Sharing out the kinetic energy in H₉⁸⁺ as a piece of the honeycomb lattice

Nuclei 1–9, each of charge 1, are fixed in the xy plane at (0,0), (0,2), (0,4), (0,6), (1,1), (1,3), (1,5), (3,1) and (3,5), with x in units of 0.3 and y in units of 0.3√3. An electron in ℝ³, at distances r₁, …, r₉ from them, has H = −½Δ − 1/r₁ − … − 1/r₉ in atomic units. How well do fragments of fewer than 9 nuclei bound its ground energy E from below?

Bounds are rounded outwards (lower ones down, upper ones up). Gaps, and the percentages of them closed, come from the printed bounds.

The point group C₂v makes the sites within {1,4}, {2,3}, {5,7} and {8,9} equivalent. The distances are
site | to 1,4 | to 2,3 | to 5,7 | to 6 | to 8,9
1 | 3.12 | 1.04, 2.08 | 0.6, 2.62 | 1.59 | 1.04, 2.75
2 | 1.04, 2.08 | 1.04 | 0.6, 1.59 | 0.6 | 1.04, 1.8
5 | 0.6, 2.62 | 0.6, 1.59 | 2.08 | 1.04 | 0.6, 2.16
6 | 1.59 (×2) | 0.6 (×2) | 1.04 (×2) | – | 1.2 (×2)
8 | 1.04, 2.75 | 1.04, 1.8 | 0.6, 2.16 | 1.2 | 2.08

If H is an average of Hamiltonians with charges on fewer sites, E is at least the average of their ground energies, since H's ground state is a trial state for each of these fragments. If each fragment's weight is shared among its images under C₂v, it's enough to match the total charges 2 on {1,4}, 2 on {2,3}, 2 on {5,7}, 1 on {6} and 2 on {8,9}. Single atoms do best with charge 9 each and the weights 2/9, 2/9, 2/9, 1/9 and 2/9, which gives E ≥ −40.5. For more sites, a search with linear programs picks weights, and charges in steps of 0.5. Beyond pairs it skips some sets of sites, favouring the most spread out. Pairs are certified in spheroidal coordinates, larger fragments by Birman–Schwinger.

With nearest-neighbour pairs:
−½Δ − 6/r₁ − 3/r₅ (sites 0.6 apart) ≥ −23.16, weight 1/3
−½Δ − 6/r₂ − 3/r₆ (sites 0.6 apart) ≥ −23.16, weight 1/3
−½Δ − 3/r₅ − 6/r₈ (sites 0.6 apart) ≥ −23.16, weight 1/3
The charges add up: (1/3)(6) = 2 on {1,4}; (1/3)(6) = 2 on {2,3}; (1/3)(3) + (1/3)(3) = 2 on {5,7}; (1/3)(3) = 1 on {6}; (1/3)(6) = 2 on {8,9}. So E ≥ −(1/3)(23.16) − (1/3)(23.16) − (1/3)(23.16) ≥ −23.16.

With all pairs:
−½Δ − 4.5/r₁ − 4.5/r₆ (sites 1.59 apart) ≥ −13.07, weight 2/9
−½Δ − 4.5/r₁ − 4.5/r₇ (sites 2.62 apart) ≥ −11.85, weight 2/9
−½Δ − 4.5/r₂ − 4.5/r₉ (sites 1.8 apart) ≥ −12.68, weight 4/9
−½Δ − 4.5/r₅ − 4.5/r₇ (sites 2.08 apart) ≥ −12.31, weight 1/9
The charges add up: (2/9)(4.5) + (2/9)(4.5) = 2 on {1,4}; (4/9)(4.5) = 2 on {2,3}; (2/9)(4.5) + (1/9)(9) = 2 on {5,7}; (2/9)(4.5) = 1 on {6}; (4/9)(4.5) = 2 on {8,9}. So E ≥ −(2/9)(13.07) − (2/9)(11.85) − (4/9)(12.68) − (1/9)(12.31) ≥ −12.55.

With triples:
−½Δ − 2.5/r₁ − 2.5/r₂ − 3/r₇ (sites 1.04, 2.62, 1.59 apart) ≥ −7.72, weight 128/739
−½Δ − 3/r₁ − 3/r₂ − 3.5/r₇ ≥ −9.94, weight 100/739
−½Δ − 3/r₁ − 3/r₄ − 3/r₆ (sites 3.12, 1.59, 1.59 apart) ≥ −8.38, weight 143/739
−½Δ − 3/r₂ − 3.5/r₃ − 3.5/r₈ (sites 1.04, 1.04, 1.8 apart) ≥ −12.02, weight 36/739
−½Δ − 3/r₂ − 3/r₈ − 3.5/r₉ (sites 1.04, 1.8, 2.08 apart) ≥ −9.96, weight 208/739
−½Δ − 3/r₅ − 2.5/r₆ − 3/r₇ (sites 1.04, 2.08, 1.04 apart) ≥ −9.37, weight 124/739
The charges add up: (128/739)(2.5) + (100/739)(3) + (143/739)(6) = 2 on {1,4}; (128/739)(2.5) + (100/739)(3) + (36/739)(6.5) + (208/739)(3) = 2 on {2,3}; (128/739)(3) + (100/739)(3.5) + (124/739)(6) = 2 on {5,7}; (143/739)(3) + (124/739)(2.5) = 1 on {6}; (36/739)(3.5) + (208/739)(6.5) = 2 on {8,9}. So E ≥ −(128/739)(7.72) − (100/739)(9.94) − (143/739)(8.38) − (36/739)(12.02) − (208/739)(9.96) − (124/739)(9.37) ≥ −9.27.

With quadruples:
−½Δ − 3/r₁ − 2/r₂ − 2.5/r₃ − 2.5/r₉ (sites 1.04, 2.08, 2.75, 1.04, 1.8, 1.04 apart) ≥ −9.42, weight 11/48
−½Δ − 2.5/r₁ − 2.5/r₃ − 2.5/r₈ − 2.5/r₉ (sites 2.08, 1.04, 2.75, 1.8, 1.04, 2.08 apart) ≥ −8.71, weight 1/8
−½Δ − 2/r₁ − 1.5/r₅ − 2/r₆ − 2.5/r₇ (sites 0.6, 1.59, 2.62, 1.04, 2.08, 1.04 apart) ≥ −7.50, weight 1/2
−½Δ − 2/r₂ − 2.5/r₃ − 3/r₈ − 2.5/r₉ (sites 1.04, 1.04, 1.8, 1.8, 1.04, 2.08 apart) ≥ −9.80, weight 7/48
The charges add up: (11/48)(3) + (1/8)(2.5) + (1/2)(2) = 2 on {1,4}; (11/48)(4.5) + (1/8)(2.5) + (7/48)(4.5) = 2 on {2,3}; (1/2)(4) = 2 on {5,7}; (1/2)(2) = 1 on {6}; (11/48)(2.5) + (1/8)(5) + (7/48)(5.5) = 2 on {8,9}. So E ≥ −(11/48)(9.42) − (1/8)(8.71) − (1/2)(7.50) − (7/48)(9.80) ≥ −8.43.

All 9 nuclei together, with 10 Sturmian shells each, give −7.939 ≤ E ≤ −7.923 in 1.1 s. Gaps are measured from −7.923.
fragments | site sets tried | lower | gap/(−E) | previous gap closed | added time
atoms | 5 | −40.5 | 411% | – | –
nearest-neighbour pairs | 4 | −23.16 | 192% | 53% | 0.3 s
all pairs | 20 | −12.55 | 58% | 70% | 0.6 s
triples | 18 | −9.27 | 17% | 71% | 14 s
quadruples | 15 | −8.43 | 6.4% | 62% | 44 s

By weight, the chosen pairs are 1.97 apart, against 1.47 over all 36 pairs. Searching again without one pair and its equivalents takes −12.55 to −12.73 for {1,6}, −12.63 for {2,9}, −12.58 for {5,7} and −12.55 for {1,7}. The pair bound lets each fragment choose its own state, with these uncertified moments:
state | ⟨−½Δ⟩ | ⟨1/r⟩ at 1,4 | ⟨1/r⟩ at 2,3 | ⟨1/r⟩ at 5,7 | ⟨1/r⟩ at 6 | ⟨1/r⟩ at 8,9
{1,6}, charges 4.5, 4.5 | 9.66 | 2.53 | – | – | 2.53 | –
{1,7}, charges 4.5, 4.5 | 10.1 | 2.44 | – | 2.44 | – | –
{2,9}, charges 4.5, 4.5 | 9.87 | – | 2.50 | – | – | 2.50
{5,7}, charges 4.5, 4.5 | 10.0 | – | – | 2.48 | – | –
all 9 | 2.0 | 0.720 | 1.44 | 1.11 | 1.67 | 0.880
On average they pay 9.89 of kinetic energy for 22.4 of attraction, where the real state pays 2.0 for 9.9.

The nuclei repel by at least 31.95, so the −23.16 from nearest-neighbour pairs, unlike the atoms' bound, puts this geometry above −0.5, the energy of hydrogen and 8 distant bare nuclei.